Two-electron density-matrix bounds for quartet IrH⁺ at 2.3 Å, (9e, 7o)

The bond is stretched from 1.56 to 2.3 Å. H is the Coulomb Hamiltonian of 9 electrons in the 7 natural orbitals of a ⁴A₂ CASSCF/def2-SVP (core potential on Ir) solution, with 4 inner orbitals (2 a₁, 1 b₁, 1 b₂) kept full. This finite model is defined by its integrals in double precision, and its lower bounds say nothing about the continuum.

Orbitals (C2v labels; main atomic weights):
1 (b₁), 2 (b₂): Ir 5dπ
3 (a₁): σ; H 1s 49%, Ir 6s 27%
4 (a₁), 5 (a₂): Ir 5dδ
6 (a₁): σ on Ir; Ir 5d 67%, Ir 6s 28%
7 (a₁): σ*; H 1s 48%, Ir 6s 41%

The determinant Φ with occupations |2221110⟩ and unpaired spins up lies at −103.6377 hartree. E is H's lowest quartet eigenvalue, in millihartree (mEh) from there, and −E will be called the correlation energy. How closely does each positivity condition bound E, and what does it forbid?

Energy bounds are rounded outwards (lower ones down, upper ones up). The gaps and percentages that follow come from the printed numbers, and are rounded down where marked ≥.

⟨H⟩ is linear in the one- and two-electron density matrices (the moments), so its minimum under conditions that every state obeys is a lower bound, here certified in interval arithmetic. The minimizing moments are called the optimum. With annihilators a, occupations n = a†a and their total N, ⟨B†B⟩ ≥ 0 for any linear combination B of monomials aa (D), a†a† (Q) or a†a (G). For aaa (T1) or a†aa (T2), the three-electron terms cancel in ⟨B†B + BB†⟩ ≥ 0. With S_z = S = 3/2, the sum rules are ⟨X(N↑ − 6)⟩ = ⟨X(N↓ − 3)⟩ = ⟨XS₊⟩ = 0 for X = 1 or a†a. They fix 15 ↑↑, 18 ↑↓ and 3 ↓↓ electron pairs, and 0, 4 and 6 hole pairs. The 513 distinct moments fill blocks of these sizes.
operators | A₁ | A₂ | B₁ | B₂
D, Q, ΔS_z = 0 | 19 | 10 | 10 | 10
D, Q, ΔS_z = ±1 | 6 | 5 | 5 | 5
G, ΔS_z = 0 | 38 | 20 | 20 | 20
G, ΔS_z = ±1 | 19 | 10 | 10 | 10
T1, ΔS_z = ±1/2 | 39 | 36 | 36 | 36
T1, ΔS_z = ±3/2 | 5 | 10 | 10 | 10
T2, ΔS_z = ±1/2 | 145 | 115 | 115 | 115
T2, ΔS_z = ±3/2 | 39 | 36 | 36 | 36

H couples Φ by V = 23 mEh to a function with occupations |1122210⟩ that lies Δ = 47 above it, so those two alone reach about Δ/2 − √(V² + Δ²/4) = −9.4. Full CI (60 ⁴A₂ functions) gives a state Ψ with the leading weights |2221110⟩ 0.694, |1122210⟩ 0.134, |2201112⟩ 0.079, |2211111⟩ 0.052, |1102212⟩ 0.015, |1112211⟩ 0.012 and occupations 1.834, 1.834, 1.728, 1.165, 1.165, 1.006, 0.267. Another quartet lies only about 2.5 mEh higher, so an optimum may resemble a mixture of states more than Ψ. Ψ proves E ≤ −69.5481 and is numerically exact, so a lower bound's gap to that is its own slack. Among cheaper upper bounds, CISD (28 functions) gives −63.2 and CISDT (54 functions) gives −64.5, with excitations counted by orbital occupations.

In the ladder, Pauli caps each spin orbital at one electron. An eigenvalue is the least value of a condition's mean square over B with coefficients of norm 1, and the last column has those below −10⁻⁵ of the next two conditions, at each optimum.
conditions | E ≥ | gap | gap over −E | seconds | eigenvalues
D | −1871 | 1801.4519 | 2590% | 0.1 | Q −3.5, G −12
D+Pauli | −1161 | 1091.4519 | 1569% | 0.1 | Q −1.0, G −5.4
DQ | −109.9 | 40.3519 | 58% | 0.1 | G −0.57, T1 −0.33
DG | −80.98 | 11.4319 | 16% | 0.2 | Q −0.053, T1 −0.055
DQG | −75.37 | 5.8219 | 8.4% | 0.2 | T1 −0.062, T2 −0.092
DQG+T1 | −70.138 | 0.5899 | 0.85% | 0.4 | T2 −0.0034
DQG+T2 | −69.6829 | 0.1348 | 0.19% | 2.5 | T1 −0.0012
DQG+T1+T2 | −69.6474 | 0.0993 | 0.14% | 2.8 | –

D alone lets orbital 3 [σ] hold 3.50 electrons, and Pauli closes 39% of the D gap.

The D+Pauli optimum violates Q, for example on orbitals 4, 5 [Ir 5dδ]. For B = a†₄↑a†₅↑, B†B = (1−n₄↑)(1−n₅↑) = 1 − n₄↑ − n₅↑ + n₄↑n₅↑ has the rounded mean 0.000 in Ψ, but −0.883 in that optimum. In all, Q closes 96% of the D+Pauli gap. Imposing this inequality alone gives E ≥ −1159, or 0.2% of the gain from Q. All of Q on these 2 orbitals gives E ≥ −1080, or 7.7% of that gain.

The DQ optimum violates G, for example on orbitals 1, 2 [Ir 5dπ]. For B = a†₁↓a₂↓, B†B = (1−n₁↓)n₂↓ = n₂↓ − n₁↓n₂↓ has the mean 0.003 in Ψ, but −0.137 in that optimum. In all, G closes 86% of the DQ gap. Imposing this inequality alone gains next to nothing. All of G on these 2 orbitals gains next to nothing.

The DG optimum violates Q, for example on orbitals 4, 5 [Ir 5dδ]. Take B₁ = a†₄↑a†₄↓ and B₂ = a†₅↑a†₅↓.
rounded mean of | Ψ | DG
B₁†B₁ = (1−n₄↑)(1−n₄↓) = 1 − n₄↑ − n₄↓ + n₄↑n₄↓ | 0.000 | −0.003
B₂†B₂ = (1−n₅↑)(1−n₅↓) = 1 − n₅↑ − n₅↓ + n₅↑n₅↓ | 0.000 | −0.003
B₁†B₂ = a₄↓a₄↑a†₅↑a†₅↓ = a†₅↑a†₅↓a₄↓a₄↑ | 0.000 | −0.012
The last column's −0.003 for B₁ is already impossible, and the cross term makes it worse. For B = B₁ + B₂, ⟨B†B⟩ = −0.003 − 0.003 − 2×0.012 = −0.030, against 0.000 in Ψ. In all, Q closes 49% of the DG gap. Imposing this 2×2 block alone gives E ≥ −80.84, or 2.5% of the gain from Q. All of Q on these 2 orbitals gives E ≥ −80.76, or 3.9% of that gain.

The DQG optimum violates T1, for example on orbitals 1 [Ir 5dπ] and 4, 5 [Ir 5dδ]. For B = a₅↓a₄↓a₁↓ (braces are anticommutators), {B†, B} = n₁↓n₄↓n₅↓ + (1−n₁↓)(1−n₄↓)(1−n₅↓) = 1 − n₁↓ − n₄↓ − n₅↓ + n₁↓n₄↓ + n₁↓n₅↓ + n₄↓n₅↓ has the mean 0.002 in Ψ, but −0.015 in that optimum. In all, T1 closes 90% of the DQG gap. Imposing this inequality alone gives E ≥ −75.34, or 0.6% of the gain from T1. All of T1 on these 3 orbitals gives E ≥ −75.34, or 0.6% of that gain.

The DQG optimum violates T2, for example on orbitals 3 [σ], 5 [Ir 5dδ] and 7 [σ*]. Take B₁ = a†₅↓a₇↓a₃↑ and B₂ = a†₅↓a₇↑a₃↓.
rounded mean of | Ψ | DQG
{B₁†, B₁} = n₃↑(1−n₅↓)n₇↓ + (1−n₃↑)n₅↓(1−n₇↓) = n₅↓ − n₃↑n₅↓ + n₃↑n₇↓ − n₅↓n₇↓ | 0.022 | 0.012
{B₂†, B₂} = n₃↓(1−n₅↓)n₇↑ + (1−n₃↓)n₅↓(1−n₇↑) | 0.021 | 0.009
{B₁†, B₂} = [(1−n₅↓) + n₅↓]a†₃↑a†₇↓a₇↑a₃↓ = a†₃↑a†₇↓a₇↑a₃↓ | 0.019 | 0.019
In the last column the cross term's size exceeds the Cauchy–Schwarz limit √(0.012×0.009) = 0.010. For B = B₁ − B₂, ⟨B†B + BB†⟩ = 0.012 + 0.009 − 2×0.019 = −0.017, against 0.005 in Ψ. In all, T2 closes 98% of the DQG gap. Imposing this 2×2 block alone gains next to nothing. All of T2 on these 3 orbitals gains next to nothing.

T2 closes 83% of the DQG+T1 gap. Its eigenvalue −0.0034 at that optimum belongs to B = 0.30 n₆↑a₂↓ − 0.29 a†₄↑a₆↑a₂↓ + 0.29 a†₅↑a₆↑a₁↓ − 0.28 a†₄↓a₆↓a₂↓ + 0.28 a†₅↓a₆↓a₁↓ + …

The optima's moments, here and above, are uncertified. In this selection, n with no arrow counts both spins, and S is an orbital's spin.
rounded mean of | Ψ | DQG+T1+T2 | DQG+T1 | DQG | DQ
n₁, n₂ | 1.834 | 1.824 | 1.803 | 1.643 | 1.507
n₃ | 1.728 | 1.728 | 1.725 | 1.686 | 1.232
n₄, n₅ | 1.165 | 1.173 | 1.188 | 1.332 | 1.401
n₆ | 1.006 | 1.010 | 1.020 | 1.054 | 1.133
n₇ | 0.267 | 0.268 | 0.271 | 0.309 | 0.820
a†₇↑a†₇↓a₃↓a₃↑ | −0.279 | −0.278 | −0.277 | −0.269 | −0.034
a†₇↑a†₇↓a₁↓a₁↑ | −0.008 | −0.009 | −0.010 | −0.012 | −0.044
S₄·S₅ | 0.209 | 0.203 | 0.192 | 0.104 | 0.047
S₄·S₆ | 0.206 | 0.203 | 0.198 | 0.154 | 0.062

So −69.6474 ≤ E ≤ −69.5481. CISD provably holds at least 63.2/75.37 ≥ 83.8% of the correlation energy by DQG, and 63.2/69.6474 ≥ 90.7% by DQG+T1+T2.